Exactly solvable pieces for the spin-1/2 Heisenberg model on the J₁–J₂–J₃ honeycomb lattice, J = (1, 1/2, 1/3)

Spins 1/2 sit on the infinite J₁–J₂–J₃ honeycomb lattice. Its 2D cell has two sites (A1, A2), and A2(−1,0) is A2 shifted by (−1,0) cells. Each cell's twelve bonds form three symmetry classes:
class 1, J₁ = 1: A1–A2, A1–A2(−1,0), A1–A2(0,−1) (first neighbours, making a connected net)
class 2, J₂ = 1/2: A1–A1(1,0), A1–A1(0,1), A1–A1(1,−1), A2–A2(1,0), A2–A2(0,1), A2–A2(1,−1) (second neighbours, making separate nets)
class 3, J₃ = 1/3: A1–A2(1,−1), A1–A2(−1,1), A1–A2(−1,−1) (third neighbours, making separate nets)
H = Σ J Sᵢ·Sⱼ counts each bond once, with ħ = 1. Bound the ground-state energy per site, e.

Decimal bounds are rounded outwards (lower ones down, upper ones up). Gaps and percentages come from the printed numbers.

Let cₖ be the mean of ⟨S·S⟩ over class k. The classes have 3/2, 3 and 3/2 bonds per site, so e = (3/2)c₁ + (3/2)c₂ + (1/2)c₃. An operator inequality on a small piece, averaged over its symmetry copies, constrains c₁, c₂ and c₃ in any state. Minimizing e under such constraints gives a lower bound. A piece's sites are numbered as listed, and a sum of spins shares its letter with its quantum number.

Single bonds allow −3/4 ≤ c₁, c₂, c₃ ≤ 1/4, so e ≥ −21/8, with the optimum c = (−3/4, −3/4, −3/4).

Stars.
(a) On the four-arm star {A1, A2, A1(1,0), A2(−1,0), A2(0,−1)}, K = S₂+S₃+S₄+S₅ and T = S₁+K give S₁·K = (1/2)T(T+1) − (1/2)K(K+1) − 3/8, with minimum −3/2 at (K, T) = (2, 3/2) (next −1 at (1, 1/2), then 0 at (0, 1/2)). Its bonds 1–2, 1–4, 1–5 (class 1) and 1–3 (class 2) give 3c₁ + c₂ ≥ −3/2, which the last optimum's −3 violates.
(b) On the six-arm star {A1, A2, A2(−1,0), A2(0,−1), A2(1,−1), A2(−1,1), A2(−1,−1)}, K = S₂+…+S₇ and T = S₁+K give S₁·K = (1/2)T(T+1) − (1/2)K(K+1) − 3/8, with minimum −2 at (K, T) = (3, 5/2) (next −3/2 at (2, 3/2), then −1 at (1, 1/2)). Its bonds 1–2, 1–3, 1–4 (class 1) and 1–5, 1–6, 1–7 (class 3) give 3c₁ + 3c₃ ≥ −2, which the last optimum's −9/2 violates.
(c) On the nine-arm star {A1, A2, A1(1,0), A1(−1,0), A1(0,1), A1(0,−1), A2(−1,0), A2(0,−1), A1(1,−1), A1(−1,1)}, K = S₂+…+S₁₀ and T = S₁+K give S₁·K = (1/2)T(T+1) − (1/2)K(K+1) − 3/8, with minimum −11/4 at (K, T) = (9/2, 4) (next −9/4 at (7/2, 3), then −7/4 at (5/2, 2)). Its bonds 1–2, 1–7, 1–8 (class 1) and 1–3, 1–4, 1–5, 1–6, 1–9, 1–10 (class 2) give 3c₁ + 6c₂ ≥ −11/4, which the last optimum's −27/4 violates.
By (a), (b) and (c), e = (1/10)(3c₁ + c₂) + (1/6)(3c₁ + 3c₃) + (7/30)(3c₁ + 6c₂) ≥ −3/20 − 1/3 − 77/120 = −9/8, now at c = (−5/12, −1/4, −1/4).

Simplices.
(d) On the triangle {A1, A1(1,0), A1(1,−1)}, T = S₁+S₂+S₃ gives S₁·S₂ + S₁·S₃ + S₂·S₃ = (1/2)T(T+1) − 9/8, with minimum −3/4 at T = 1/2 (next 3/4 at 3/2). Its three bonds of class 2 give 3c₂ ≥ −3/4, which the last optimum's −3/4 just meets.
(e) The triangle {A1, A2, A1(1,0)} has the levels of (d). Its bonds 1–2, 2–3 (class 1) and 1–3 (class 2) give 2c₁ + c₂ ≥ −3/4, which the last optimum's −13/12 violates.
(f) On the 5-site simplex {A1, A2, A1(1,0), A2(0,−1), A2(1,−1)}, T = S₁+…+S₅ gives (the sum of all pairs' products among S₁, S₂, S₃, S₄, S₅) = (1/2)T(T+1) − 15/8, with minimum −3/2 at T = 1/2 (next 0 at 3/2, then 5/2 at 5/2). Its bonds 1–2, 1–4, 2–3, 3–5 (class 1), 1–3, 2–4, 2–5, 4–5 (class 2) and 1–5, 3–4 (class 3) give 4c₁ + 4c₂ + 2c₃ ≥ −3/2, which the last optimum's −19/6 violates.
By (d), (e) and (f), e = (1/12)(3c₂) + (1/4)(2c₁ + c₂) + (1/4)(4c₁ + 4c₂ + 2c₃) ≥ −1/16 − 3/16 − 3/8 = −5/8, now at c = (−1/4, −1/4, 1/4).

Complete multipartite pieces gain nothing, as c = (−1/4, −1/4, 1/4) still satisfies all 28 inequalities kept for these pieces, which aren't listed here.

Pieces with weighted inner bonds.
(g) On the 6-site piece {A1, A2, A1(1,0), A1(0,1), A2(−1,0), A2(0,−1)}, K = S₁+S₂, L = S₃+S₄+S₅+S₆ and T = K+L give K·L + 3S₁·S₂ = (1/2)T(T+1) − (1/2)L(L+1) + K(K+1) − 9/4, with minimum −9/4 at (K, L, T) = (0, 0, 0), (0, 1, 1), (0, 2, 2) and (1, 2, 1) (next −5/4 at (1, 1, 0)). Its bonds 1–2, 1–5, 1–6, 2–3, 2–4 (class 1) and 1–3, 1–4, 2–5, 2–6 (class 2), counted with their weights, give 7c₁ + 4c₂ ≥ −9/4, which the last optimum's −11/4 violates.
(h) On the 7-site piece {A1, A2, A1(1,0), A1(0,1), A2(0,−1), A1(1,−1), A2(1,−1)}, K = S₁+S₂+S₃, L = S₅+S₆+S₇, M = S₄+L and T = K+M give 6K·M + 7(S₅·S₆ + S₅·S₇ + S₆·S₇) + 7(S₁·S₂ + S₁·S₃ + S₂·S₃) = 3T(T+1) − 3M(M+1) + (7/2)L(L+1) + (1/2)K(K+1) − 63/4, with minimum −33/2 at (K, L, M, T) = (1/2, 1/2, 1, 1/2) and (3/2, 3/2, 2, 1/2) (next −15 at (3/2, 1/2, 1, 1/2)). Its seven class-1, eight class-2 and three class-3 bonds, counted with their weights, give 46c₁ + 50c₂ + 18c₃ ≥ −33/2, which the last optimum's −39/2 violates.
By (f), (g) and (h), e = (1/58)(4c₁ + 4c₂ + 2c₃) + (1/29)(7c₁ + 4c₂) + (3/116)(46c₁ + 50c₂ + 18c₃) ≥ −3/116 − 9/116 − 99/232 = −123/232, now at c = (−39/116, 3/116, −15/116).

Trial states give upper bounds.
Point the spins in a plane, with A1 at 0°, A2 at 90°, and turn them by 180° and 270° per cell along the two axes. Then c₁ = (1/6)cos 90° + (1/12)cos 180°, c₂ = (1/6)cos 90° + (1/12)cos 180° and c₃ = (1/6)cos 0° + (1/12)cos 180°, so e ≤ −5/24 < −0.2083.
Or isolate the bond {A1, A2}, repeated in every cell. Rotation-averaged ground states make all other bonds vanish. So e ≤ (−3/4)/2 = −3/8 = −0.375.

Each row keeps the pieces above it, except in the last column. Gaps run from the exact fractions above to the −3/8 of the product of pieces, relative to its magnitude.
pieces added | inequalities kept for these pieces (the strongest for each left side) | e ≥ | gap | e ≥ from these and single bonds
single bonds | 6 | −2.6250 | 600% | −2.6250
stars | 22 | −1.1250 | 200% | −1.1250
simplices | 7 | −0.6250 | 67% | −0.6250
complete multipartite pieces | 28 | −0.6250 | 67% | −0.6806
pieces with weighted inner bonds | 585 | −0.5302 | 41% | −0.5302
The last column also rests on:
  4c₁ + 4c₂ + c₃ ≥ −7/4, from equal weights on the triangular bipyramid {A1, A2, A1(0,1), A1(1,0), A2(−1,0)}
  3c₁ + 4c₂ + 2c₃ ≥ −7/4, from equal weights on the triangular bipyramid {A1(1,0), A2(0,−1), A1(1,−1), A1, A2}
  4c₁ + 3c₂ + 2c₃ ≥ −7/4, from equal weights on the triangular bipyramid {A1, A2, A2(1,−1), A1(1,0), A1(1,−1)}
  8c₁ + 8c₂ + 4c₃ ≥ −3, from weights 2 (3–4, 3–5, 3–6, 4–5, 4–6, 5–6) and 1 (1–3, 1–4, 1–5, 1–6, 2–3, 2–4, 2–5, 2–6) on the 6-site piece {A1, A2, A1(1,0), A2(0,−1), A1(1,−1), A2(1,−1)}
  for complete multipartite pieces, e = (5/18)(4c₁ + 4c₂ + c₃) + (1/18)(3c₁ + 4c₂ + 2c₃) + (1/18)(4c₁ + 3c₂ + 2c₃) ≥ −35/72 − 7/72 − 7/72 = −49/72
  for pieces with weighted inner bonds, e = (1/29)(7c₁ + 4c₂) + (1/116)(8c₁ + 8c₂ + 4c₃) + (3/116)(46c₁ + 50c₂ + 18c₃) ≥ −9/116 − 3/116 − 99/232 = −123/232
Of the inequalities kept in all rows together, 630 aren't printed above, as no bound in the table needs them.

So −0.5302 ≤ e ≤ −0.3750. The product of pieces, with c = (−1/4, 0, 0), leaves slack 1/2 in (f), 1/2 in (g) and 5 in (h). Multiplied by 1/58, 1/29 and 3/116, that is 6%, 11% and 83% of the gap of 9/58. With e ≤ −3/8, single bonds and the lettered inequalities force c₁ ≥ −0.465; c₂ ≥ −0.250.

Varying J₃ alone also uses:
  3c₁ + 2c₂ + 9c₃ ≥ −4, from weights 3 (1–2, 1–3, 1–4, 1–5) and 1 (3–4, 3–5) on the 5-site piece {A1, A2(−1,−1), A2, A2(1,−1), A2(−1,1)}
  5c₁ + 6c₂ ≥ −9/4, from weights 1 (1–2, 1–3, 1–4, 1–5, 1–6, 2–3, 2–4, 2–5, 2–6, 3–4, 5–6) on the 6-site piece {A1, A2, A1(1,0), A1(0,1), A2(−1,0), A2(0,−1)}
  3c₁ + 4c₂ + 4c₃ ≥ −9/4, from weights 3 (1–2) and 1 (1–3, 1–4, 1–5, 1–6, 2–3, 2–4, 2–5, 2–6) on the 6-site piece {A1, A2, A1(1,−1), A1(−1,1), A2(1,−1), A2(−1,1)}
The bound is then a broken line:
J₃ | optimal c | e ≥
0 to 27/83 | (−9/44, −9/44, 23/132) | −27/44 + (23/88)J₃
27/83 to 1/2 | (−39/116, 3/116, −15/116) | −27/58 − (45/232)J₃
1/2 to 2 | (−1/20, −1/8, −2/5) | −21/80 − (3/5)J₃